Using the spin of an open shell in a 2-RDM bound: two C–O π bonds and two unpaired electrons of dicarbon monoxide with its C1–C2 bond stretched to 1.75 Å

Dicarbon monoxide (C₂O, SMILES [C]=C=O, with its heavy atoms numbered from the left), with its C1–C2 bond stretched from 1.32 to 1.75 Å. It lies along z. Bond lengths in Å: C2–O 1.16. We keep 6 electrons in 6 localized ROHF/6-31G orbitals of the triplet, and freeze the other 14. Filled in the mean field: 1 = πx(C2–O), 2 = πy(C2–O). Half filled: 3 = px(C1), 4 = py(C1). Empty: 5 = πx*(C2–O), 6 = πy*(C2–O).

H = Σ h_pq E_pq + ½ Σ (pq|rs)(E_pq E_rs − δ_qr E_ps), where E_pq = a_p†a_q + b_p†b_q, and a and b annihilate up and down electrons. Our bounds are for this finite model, defined by these rounded integrals, with h_pq = h_qp, (pq|rs) = (qp|rs) = (rs|pq) and all others zero. Repulsion integrals under 5 were replaced by their mean field. All energies are in millihartree.
h11 = −2862, h22 = −2862, h33 = −1714, h44 = −1714, h55 = −2179, h66 = −2179, h13 = 92, h15 = 212, h24 = 92, h26 = 212, h35 = −226, h46 = −226
(11|11) = 629, (11|22) = 576, (11|33) = 225, (11|44) = 221, (11|55) = 492, (11|66) = 461, (22|22) = 629, (22|33) = 221, (22|44) = 225, (22|55) = 461, (22|66) = 492, (33|33) = 509, (33|44) = 461, (33|55) = 308, (33|66) = 296, (44|44) = 509, (44|55) = 296, (44|66) = 308, (55|55) = 526, (55|66) = 484, (66|66) = 526
(12|12) = 27, (13|13) = 16, (15|15) = 133, (16|16) = 13, (24|24) = 16, (25|25) = 13, (26|26) = 133, (34|34) = 24, (35|35) = 56, (36|36) = 5, (45|45) = 5, (46|46) = 56, (56|56) = 21
(11|13) = −50, (11|15) = −106, (11|24) = −43, (11|26) = −91, (11|35) = 88, (11|46) = 79, (22|13) = −43, (22|15) = −91, (22|24) = −50, (22|26) = −106, (22|35) = 79, (22|46) = 88, (33|13) = 23, (33|15) = 32, (33|24) = 21, (33|26) = 31, (33|35) = −84, (33|46) = −70, (44|13) = 21, (44|15) = 31, (44|24) = 23, (44|26) = 32, (44|35) = −70, (44|46) = −84, (55|15) = 30, (55|26) = 22, (55|35) = 63, (55|46) = 55, (66|15) = 22, (66|26) = 30, (66|35) = 55, (66|46) = 63
(12|16) = −8, (12|25) = −8, (12|36) = 5, (12|45) = 5, (12|56) = 16, (13|15) = 44, (13|24) = 13, (13|26) = 36, (13|35) = −9, (13|46) = −9, (15|24) = 36, (15|26) = 108, (15|35) = −6, (15|46) = −7, (16|25) = 13, (24|26) = 44, (24|35) = −9, (24|46) = −9, (26|35) = −7, (26|46) = −6, (34|36) = −7, (34|45) = −7, (34|56) = 6, (35|46) = 47, (36|45) = 5

How cheaply can we narrow the window on the energy E of the lowest triplet, and how much comes from its spin alone? The variational 2-RDM (two-electron reduced density matrix) lower bound, or bootstrap, is a semidefinite program. Its unknowns are the one- and two-body moments (expectation values), and it minimizes ⟨H⟩ under conditions that the true state meets. The moments that it finds, the minimizer, need not be those of any state. They can be taken real, and averaged over spin rotations and the changes of orbitals' signs that leave H unchanged. For an open shell, averaging over rotations makes the program smaller but the bound weaker. We start with the sum rules ⟨N⟩ = 6, ⟨E_pq N⟩ = 6⟨E_pq⟩ and ⟨S²⟩ = 2, and with ⟨O†O⟩ ≥ 0 for every O that removes two electrons (the P condition), adds two (Q) or moves one (G). Our plan from the start is to take the state with Sz = S in place of the average over rotations. In the first step we compare that with some cheap conditions, and then we set a target for the gap. At each later step we try further conditions, going on to larger ones, up to a limit, if none gains much. We shortlist them by their results, and from that list keep the cheapest that meets the target, or else the cheapest that gains at least two thirds as much as the best.

For orbital 1, say, α1 = a1†a1, β1 = b1†b1, α1′ = 1 − α1, n1 = E11, m1 = 2 − n1, q1 = n1 − 1, S1 is its spin, and s1 projects on single occupation. A configuration lists the number of electrons in each orbital. The upper bound comes from a trial state, here the lowest triplet eigenvector, at −9250.260. Its main configurations, with their weights rounded down, are 221100 93.7%, 111111 2.0%, 021120 1.1%, 201102 1.1%, 121110 0.21%, 211101 0.21%. Numbers are computed in floating point unless they are called proved. Proved bounds are rounded outwards. Unproved energies and gains can be off by 1 in their last digit, as we round them so that they add up. Working uses the printed numbers, an expectation value given without working uses the unrounded moments, and a 0 may be a small number rounded.

Step 1. P, Q and G give −9267.087, which leaves a gap of 16.827. We show a few of the moments, rounded, in units of 10⁻³. We mostly pick ones that differ a lot from the trial state's, or that a test below depends on.
moment | meaning | trial state | minimizer
m1n5 | holes in πx(C2–O) times electrons in πx*(C2–O) | 80 | 117
S1·S4 | spin correlation of πx(C2–O) and py(C1) | 1 | 13
S2·S3 | spin correlation of πy(C2–O) and px(C1) | 1 | 13
S3·S5 | spin correlation of px(C1) and πx*(C2–O) | −2 | −17
S4·S6 | spin correlation of py(C1) and πy*(C2–O) | −2 | −17
E53E64 | electrons from px(C1) to πx*(C2–O) and from py(C1) to πy*(C2–O) | −40 | −184
E63E54 | electrons from px(C1) to πy*(C2–O) and from py(C1) to πx*(C2–O) | 41 | 177
Against the trial state, the minimizer changes the terms of H that move no electrons by +26.74. Among the others, it saves most on moving two electrons from px(C1) and py(C1) to πx*(C2–O) and πy*(C2–O) (−12.17), then an electron from px(C1) to πx*(C2–O) (−7.55), then an electron from py(C1) to πy*(C2–O) (−7.55).

In this step we search separately for inequalities that involve the total spin, and reserve up to two numbered tests for them, even if other kinds of test promise more. To find the other numbered tests, we scan thousands of simple inequalities at the minimizer, and pick a few that it breaks, favouring short ones with a large estimated gain.

(1) Let T = S1 + S3 + S5, the spin of πx(C2–O), px(C1) and πx*(C2–O), and R = S − T. They must couple to spin 1, so T·S = ½(S² + T² − R²) is 0 if T² = 0, and otherwise has these ranges: T² = ¾, −½ to 1; T² = 2, −1 to 2; T² = 15/4, −3/2 to 5/2. So 4 T² − 3 T·S ≥ 0.
⟨T²⟩ = ⟨¾ s1 + ¾ s3 + ¾ s5 + 2 S1·S3 + 2 S1·S5 + 2 S3·S5⟩ = ¾(24) + ¾(978) + ¾(29) + 2(10) + 2(−16) + 2(−17) ≈ 727
⟨T·R⟩ = ⟨S1·S2 + S1·S4 + S1·S6 + S2·S3 + S3·S4 + S3·S6 + S2·S5 + S4·S5 + S5·S6⟩ = −4 + 13 + 4 + 13 + 242 + 0 + 4 + 0 + (−1) = 271
With T·S = T² + T·R, ⟨4 T² − 3 T·S⟩ = ⟨T² − 3 T·R⟩ = 727 − 3(271) = −86, which is impossible. The trial state gives 7.2.

Erdahl's T2 condition is ⟨O†O + OO†⟩ ≥ 0 for any sum O of products of a creator followed by two annihilators. The three-body terms cancel.
(2) This tests the amplitude for moving two electrons from px(C1) and py(C1) to πx*(C2–O) and πy*(C2–O) with the T2 operators u = E41a5, v = E45a1 and w = E63a1, writing (u,v) for ⟨u†v + vu†⟩.
(u,u) = ⟨½ m1 + ½ n5 + ½ m1q4 − ½ m1n5 − ½ q4n5 − 2 S1·S4⟩ = ½(73) + ½(81) + ½(−4) − ½(117) − ½(−12) − 2(13) = −3.5, which is already impossible
(v,v) = ⟨½ m1 + ½ n5 + ½ m1q4 − ½ m1n5 − ½ q4n5 − 2 S4·S5⟩ = ½(73) + ½(81) + ½(−4) − ½(117) − ½(−12) − 2(0) = 22.5
(w,w) = ⟨1 − ½ m1 + q3 − ½ n6 − ½ m1q3 + ½ m1n6 − ½ q3n6 − 2 S3·S6⟩ = 1000 − ½(73) + (−8) − ½(81) − ½(−7) + ½(47) − ½(−12) − 2(0) = 948
(u,v) = ⟨−¼ m1 − ¼ n5 − ¼ m1q4 + ¼ m1n5 + ¼ q4n5 + S1·S4 − S1·S5 + S4·S5⟩ = −¼(73) − ¼(81) − ¼(−4) + ¼(117) + ¼(−12) + 13 − (−16) + 0 = 17.75
(u,w) = ⟨−½ E63E54⟩ = −½(177) = −88.5
(v,w) = ⟨E63E54⟩ = 177
For O = 4u − 4v + w, (O,O) = 16(−3.5) + 16(22.5) + 948 − 32(17.75) + 8(−88.5) − 8(177) = −1440, which is impossible. The trial state gives 661.

(3) The spin of px(C1) can couple to πy(C2–O) only while that holds one electron, and S2·S3 is −¾ in a singlet and ¼ in a triplet. So S2·S3 ≤ ¼ s2.
⟨¼ s2 − S2·S3⟩ = ¼(24) − 13 = −7, which is impossible. The trial state gives 5.9.

T1 is like T2, but for products of three annihilators. T2′ extends T2 by letting each of its two squares add its own single annihilators, on any of the same orbitals, to O. Three sets in braces give the orbitals for each of O's three factors. Doublet or quartet limits O to that spin. We can ask that a few orbitals have a positive reduced density matrix, with only the electron numbers and spins that the other orbitals can complete. Its higher moments are new unknowns, shared with any other condition on those orbitals.
A condition's cost is its number of Lagrange multipliers: one for an equation or inequality, and r(r + 1)/2 for each spin block with r rows, which makes 2034 for P, Q and G. Its least eigenvalue is that of its matrix at the current minimizer, in the moments' units, with a row for each distinct product of operators. Its gain is the rise in the bound when we add it and solve again. A density matrix has a row for each allowed state. Higher moments are chosen to make the least eigenvalue as large as possible, even where kept conditions share them.
Instead of averaging over rotations, we can take the member |ψ⟩ of the multiplet with Sz = S. Its up and down moments are then separate unknowns, the sum rules say that N↑ − 4, N↓ − 2 and S₊ = Σ a_p†b_p annihilate it, and each block has one change in Sz instead of one spin.
To search for good orbitals for a type of condition, we estimate the gains of many choices, solve with up to three of the most promising, and list the best. Other candidates may just take the orbitals of a numbered test. In all we solve with 13 conditions, and list 10.
condition | cost | least eigenvalue | gain
(1) alone | 1 | – | 0.637
density matrix of {2,3} | 15 | −3.6 | 0.092
(1) for every choice of orbitals | 20 | – | 0.814
(3) for every choice of orbitals | 30 | – | 0.251
T2 on {4,6}†{1}{3,5} | 46 | −19 | 0.957
quartet T1 | 210 | −5.9 | 2.326
T2′ on {4,6}†{1,3}{1,3,5} | 372 | −19 | 1.454
T2 on {2,4,6}†{1,3,5}{1,3,5} | 423 | −20 | 3.932
density matrix of {3,4,5,6} | 813 | −0.60 | 9.965
P, Q and G for Sz = S | 5772 | – | 13.141
Taking Sz = S gains most in this table, but we put a low cap on the others' cost. Adding all of T1 instead would gain 7.848 at a cost of 2695. As planned, we take Sz = S from now on, and the gap falls to 3.686. We set a target of 0.4.

Step 2. The unit is now 10⁻⁴.
moment | meaning | trial state | minimizer
n5 | electrons in πx*(C2–O) | 553 | 654
n5n6 | electrons in πx*(C2–O) times electrons in πy*(C2–O) | 268 | 392
α3 − β3 | spin density of px(C1) | 9912 | 9805
α4 − β4 | spin density of py(C1) | 9912 | 9805
E53E64 | electrons from px(C1) to πx*(C2–O) and from py(C1) to πy*(C2–O) | −402 | −673

The negative eigenvalues of the whole T1 matrix, over spin orbitals, add up to −658 in those units, with most weight on products of the orbitals 156 (9%), 256 (9%), 125 (5%) and 126 (5%). Those of T2 add up to −3271, led by 1†35 (2%), 2†46 (2%), 5†16 (2%) and 6†25 (2%).

(4) X = α3 + α5 − α1′ − β6 takes integer values, so X(X − 1) ≥ 0.
⟨½X(X − 1)⟩ = ⟨α1′ + β6 − α1′α3 − α1′α5 + α1′β6 + α3α5 − α3β6 − α5β6⟩ = 275 + 285 − 269 − 275 + 78 + 275 − 277 − 110 = −18, which is impossible. The trial state gives 3.

Braces limit O to some orbitals. Spin-resolved P, Q and G count only the part of O|ψ⟩ whose spin equals its Sz = M ≥ 0. With O′ = [S₊, O] and O″ = [S₊, O′], its squared norm is ⟨O†O⟩ − ⟨O′†O′⟩/(2M + 2) + ⟨O″†O″⟩/(2(2M + 2)(2M + 3)).
We solve with 13 conditions, and list 9.
condition | cost | least eigenvalue | gain
(4) alone | 1 | – | 0.025
density matrix of {2,5,6} | 205 | – | 0.117
T1 on {4,5}{3,4,6}{3,5,6} | 526 | −33 | 1.031
density matrices of {1,3,5}, {2,4,6} and {2,5,6} | 615 | – | 0.299
T1 on {3,4,5,6} | 620 | −34 | 1.078
spin-resolved P | 906 | −22 | 0.036
spin-resolved Q | 906 | −21 | 0.066
T2 on {1,3,5}†{2,6}{2,4,6} | 1212 | −33 | 0.382
spin-resolved G | 3960 | −19 | 0.216
We keep T1 on {4,5}{3,4,6}{3,5,6}, and the gap falls to 2.655.

Step 3.
moment | meaning | trial state | minimizer
m1 | holes in πx(C2–O) | 582 | 653
m1n5 | holes in πx(C2–O) times electrons in πx*(C2–O) | 796 | 896
α3 − β3 | spin density of px(C1) | 9912 | 9849
α4 − β4 | spin density of py(C1) | 9912 | 9852
E61E52 | electrons from πx(C2–O) to πy*(C2–O) and from πy(C2–O) to πx*(C2–O) | 835 | 678

The negative eigenvalues of T1 add up to −368, led by 156 (8%), 256 (7%), 126 (7%) and 125 (7%). Those of T2 add up to −1937, led by 5†16 (2%), 6†25 (2%), 1†16 (2%) and 2†25 (2%).

(5) X = α3 + α5 + β5 − α1′ − 1 takes integer values, so X(X − 1) ≥ 0.
⟨½X(X − 1)⟩ = ⟨1 + 2 α1′ − α3 − α5 − β5 − α1′α3 − α1′α5 − α1′β5 + α3α5 + α3β5 + α5β5⟩ = 10000 + 2(278) − 9943 − 335 − 282 − 278 − 276 − 145 + 278 + 272 + 143 = −10, which is impossible. The trial state gives 3. Mixing in 10/13 ≈ 77% of the trial state would repair it, so alone it can close at most that much of the gap.

We solve with 22 conditions, and list 12. From a long list like this one we also drop some at random, but never the best of all.
condition | cost | least eigenvalue | gain
(5) alone | 1 | – | 0.028
density matrix of {1,3,5} | 205 | – | 0.053
T1 on {1,2,3,5} | 620 | −8.0 | 0.078
T1 on {3,4,5,6} | 620 | −8.2 | 0.047
density matrices of {1,3,5}, {1,5,6}, {2,4,6} and {2,5,6} | 820 | – | 0.250
spin-resolved P | 906 | −1.2 | 0.000
spin-resolved Q | 906 | −17 | 0.049
T2′ on {1,2,5}†{1,2,6}{1,2,6} | 2070 | −12 | 0.105
T1 on {1,2,3,5,6} | 2660 | −10 | 0.269
T1 on {2,3,4,5,6} | 2660 | −17 | 0.299
spin-resolved G | 3960 | −9.2 | 0.110
all of T1 | 8610 | −25 | 0.857
The last addition has cut the gain of T1 on {3,4,5,6} from 1.078 to 0.047. We keep all of T1, and the gap falls to 1.798.

Step 4.
moment | meaning | trial state | minimizer
m1 | holes in πx(C2–O) | 582 | 630
m2 | holes in πy(C2–O) | 582 | 630
α3 − β3 | spin density of px(C1) | 9912 | 9891
α4 − β4 | spin density of py(C1) | 9912 | 9891
E51E62 | electrons from πx(C2–O) to πx*(C2–O) and from πy(C2–O) to πy*(C2–O) | −2669 | −2790
Against the trial state, the minimizer changes the terms of H that move no electrons by +5.33. Among the others, it saves most on moving two electrons from πx(C2–O) and πy(C2–O) to πx*(C2–O) and πy*(C2–O) (−2.56), then a pair from πx(C2–O) to πx*(C2–O) (−1.40), then a pair from πy(C2–O) to πy*(C2–O) (−1.40).

The whole T1 matrix has hardly any negative part. The negative eigenvalues of T2 add up to −192, led by 5†15 (6%), 6†26 (6%), 5†16 (4%) and 6†25 (4%).

We solve with 10 conditions, and list 9.
condition | cost | least eigenvalue | gain
density matrices of {1,2,3}, {1,2,4}, {1,2,5} and {1,2,6} | 820 | – | 0.000
spin-resolved Q | 906 | −0.93 | 0.003
spin-resolved P | 906 | −0.01 | 0.000
T1 on {1,2,3,4,5} | 2660 | 0.02 | 0.000
spin-resolved G | 3960 | −3.3 | 0.034
T2′ on {3,4,5,6} | 9912 | −0.68 | 0.013
T2 on {1,2,3,4,5,6}†{1,2,5,6}{1,2,5,6} | 18888 | −3.6 | 0.126
T2 on {1,2,3,5,6} | 33350 | −5.7 | 0.210
T2′ on {1,2,4,5,6} | 36960 | −8.7 | 0.250
We keep T2 on {1,2,3,5,6}, and the gap falls to 1.588.

Step 5.
moment | meaning | trial state | minimizer
m1 | holes in πx(C2–O) | 582 | 626
m2 | holes in πy(C2–O) | 582 | 625
α3 − β3 | spin density of px(C1) | 9912 | 9889
α4 − β4 | spin density of py(C1) | 9912 | 9885
E51E62 | electrons from πx(C2–O) to πx*(C2–O) and from πy(C2–O) to πy*(C2–O) | −2669 | −2753

The negative eigenvalues of T2 add up to −172, led by 5†15 (6%), 6†26 (4%), 1†15 (4%) and 5†16 (3%).

We solve with 7 conditions, and list 6.
condition | cost | least eigenvalue | gain
density matrix of {1,2,3} | 205 | – | 0.000
density matrices of {1,2,3}, {1,2,4}, {1,2,5} and {1,2,6} | 820 | – | 0.000
spin-resolved Q | 906 | −0.37 | 0.001
spin-resolved P | 906 | −0.02 | 0.000
spin-resolved G | 3960 | −3.1 | 0.027
T2′ on {1,2,4,5,6} | 36960 | −8.1 | 0.206
We keep T2′ on {1,2,4,5,6}, and the gap falls to 1.382.

In one more step we solve with 6 conditions, but the one that we would keep narrows the gap by only 2%. We stop without it.

The bound falls short of the target. All three spin-resolved conditions, in place of our additions, would leave 3.426. Leaving out each addition in turn would lose 0.000, 0.277, 0.166 and 0.206. For comparison, P, Q and G for Sz = S would leave 1.798 with all of T1 at a cost of 8610, or 0.248 with all of T2′ at a cost of 109632.

For the conditions that we kept, the Lagrange multipliers write H as a constant plus terms with nonnegative expectation values (a sum-of-squares certificate, too long to print). Rounding them and the trial state, checking in exact arithmetic and rounding the result outwards proves −9251.642 ≤ E ≤ −9250.259.
Evaluating the certificate in the trial state shows where the remaining gap is, rounded so as to add up: 0.002 in P, 0.025 in Q, 0.790 in G, 0.096 in all of T1, 0.216 in T2 on {1,2,3,5,6} and 0.253 in T2′ on {1,2,4,5,6}. The other condition has under 0.001.